Freezing one spin at a time: a lower bound for an 11-site piece of the triangular lattice in the Hubbard model

The sites, with one orbital each, lie on a triangular grid:

 1   2   3   4   5   6   7
   8   9          10  11

The 16 nearest-neighbour bonds are 1–2–…–7, 8–9, 10–11, 1–8, 2–8, 2–9, 3–9, 5–10, 6–10, 6–11 and 7–11. The Hamiltonian is H = −t Σ hᵢⱼ + U Σ nᵢ↑nᵢ↓, where hᵢⱼ = Σσ (c†ᵢσ cⱼσ + h.c.) hops along a bond. Here t = 1 and U = 3, so energies are in units of t.

We bound E₀, the lowest energy of this finite lattice model with 10 electrons, from below using only 11×11 matrices.

Bounds are rounded outwards (lower ones down, upper ones up), unless marked “about”. Gaps and percentages come from the printed numbers.

The one-electron levels are −3.0344, −2.9354, −1.3204, −0.6180, 0, 0.4626, 0.8055, 1.4728, 1.5493, 1.6180 and 2, so 10 free electrons close a shell below a gap of 0.4626. Minimizing the one-body part and the interaction separately gives about −15.82. From above, the best determinant found, which breaks spin symmetry with |n↑ − n↓| up to 0.59, gives −9.017 and a Lanczos vector of spin 0 over 213,444 determinants gives E₀ ≤ −10.168, a correlation energy of 1.151.

Every multiplet has a state with five electrons of each spin. Write H = H↑ + H↓, where H↑ has the up spins' one-body terms and half of the interaction. The down electrons don't move in H↑ (a Falicov–Kimball model), so its minimum is found by freezing them on five sites, raising those by 1.5, and filling the lowest five levels. H↓ has the same minimum. There are 462 patterns, in 236 symmetry classes, and all were bounded in interval arithmetic in 0.01 s. These are the lowest eight and the highest two. A bond is cut if just one of its ends holds a frozen electron.

frozen on | equivalent patterns | bonds cut | moving electrons there | energy ≥
{2, 3, 6, 8, 11} | 2 | 11 | 1.09 | −5.7816
{2, 6, 8, 9, 11} | 2 | 9 | 1.16 | −5.7259
{2, 6, 7, 8, 10} | 2 | 10 | 1.05 | −5.7204
{2, 3, 5, 8, 11} | 2 | 12 | 1.06 | −5.7170
{2, 3, 5, 6, 8} | 2 | 11 | 1.10 | −5.6860
{5, 6, 8, 9, 11} | 2 | 10 | 1.09 | −5.6754
{1, 2, 4, 6, 9} | 2 | 11 | 1.02 | −5.6170
{2, 3, 6, 8, 10} | 2 | 11 | 1.19 | −5.6109
{3, 4, 5, 7, 9} | 2 | 7 | 1.63 | −4.6396
{1, 3, 4, 5, 7} | 1 | 8 | 1.62 | −4.6006

With {2, 3, 6, 8, 11} frozen, the filled levels are −2.402, −2.106, −0.969, −0.305 and 0, and the next is 1.012. Before rounding, the filled levels add up to the table's first energy, so E₀ ≥ 2×(−5.7816) = −11.5632. That closes 75% of the distance from −15.82 to the upper bound and leaves 121% of the correlation energy.

Nothing yet makes the frozen and the moving electrons share one density, as the two spins do at Sᶻ = 0 in any multiplet. Adding Σ wᵢ(nᵢ↑ − nᵢ↓) to H↑ and subtracting it from H↓ leaves H unchanged, and keeps the halves mirror images. A moving electron now pays wᵢ and a frozen one −wᵢ. The table gives mean densities per spin and site for the pattern above, each rounded on its own, and tuned values of w, with w₁ = 0.

equivalent sites | frozen | moving | trial state | w
1, 7 | 0 | 0.76 | 0.49 | 0
2, 6 | 1 | 0.23 | 0.36 | −0.23
3, 5 | 1/2 | 0.35 | 0.49 | 0.01
4 | 0 | 0.70 | 0.54 | 0.05
8, 11 | 1 | 0.20 | 0.42 | −0.15
9, 10 | 0 | 0.62 | 0.47 | −0.07

lowest patterns now | bonds cut | filled levels' sum ≥ | Σw over the pattern | energy ≥
{2, 3, 5, 8, 11} | 12 | −5.9620 | −0.51 | −5.4520
{3, 5, 7, 8, 10} | 12 | −5.6463 | −0.2 | −5.4463
{1, 2, 4, 7, 9} | 9 | −5.6949 | −0.25 | −5.4449
{2, 3, 7, 8, 10} | 11 | −5.8823 | −0.44 | −5.4423
{1, 2, 4, 6, 9} | 11 | −5.9215 | −0.48 | −5.4415
{1, 4, 7, 9, 10} | 12 | −5.5255 | −0.09 | −5.4355

So E₀ ≥ 2×(−5.4520) = −10.9040, and the gap shrinks by 47%, to 64% of the correlation energy. For other U and electron numbers N the same steps give:

U | N | a lowest pattern at w = 0 | bonds cut | E₀ ≥ | with tuned w | E₀ ≤ (determinant)
−4 | 10 | {1, 4, 7, 9, 10} | 12 | −29.316 | −28.676 | −26.827
0.5 | 10 | {2, 3, 6, 8, 11} | 11 | −14.952 | −14.701 | −14.626
2 | 10 | {2, 3, 6, 8, 11} | 11 | −12.751 | −12.093 | −11.119
4 | 10 | {2, 3, 6, 8, 11} | 11 | −10.557 | −9.994 | −7.603
8 | 10 | {1, 2, 4, 6, 9} | 11 | −7.888 | −7.614 | −4.873
16 | 10 | {1, 2, 4, 6, 9} | 11 | −5.840 | −5.613 | −3.177
3 | 4 | {1, 4} | 4 | −11.626 | −11.025 | −10.694
3 | 6 | {1, 7, 9} | 7 | −13.272 | −12.861 | −12.063
3 | 8 | {1, 7, 9, 10} | 10 | −13.177 | −12.777 | −11.485
3 | 12 | {2, 3, 6, 8, 9, 10} | 8 | −7.886 | −7.184 | −5.192
3 | 14 | {2, 3, 4, 5, 6, 9, 10} | 6 | −2.263 | −1.676 | −0.093
3 | 16 | {1, 2, 3, 4, 5, 6, 8, 9} | 4 | 5.189 | 5.420 | 6.579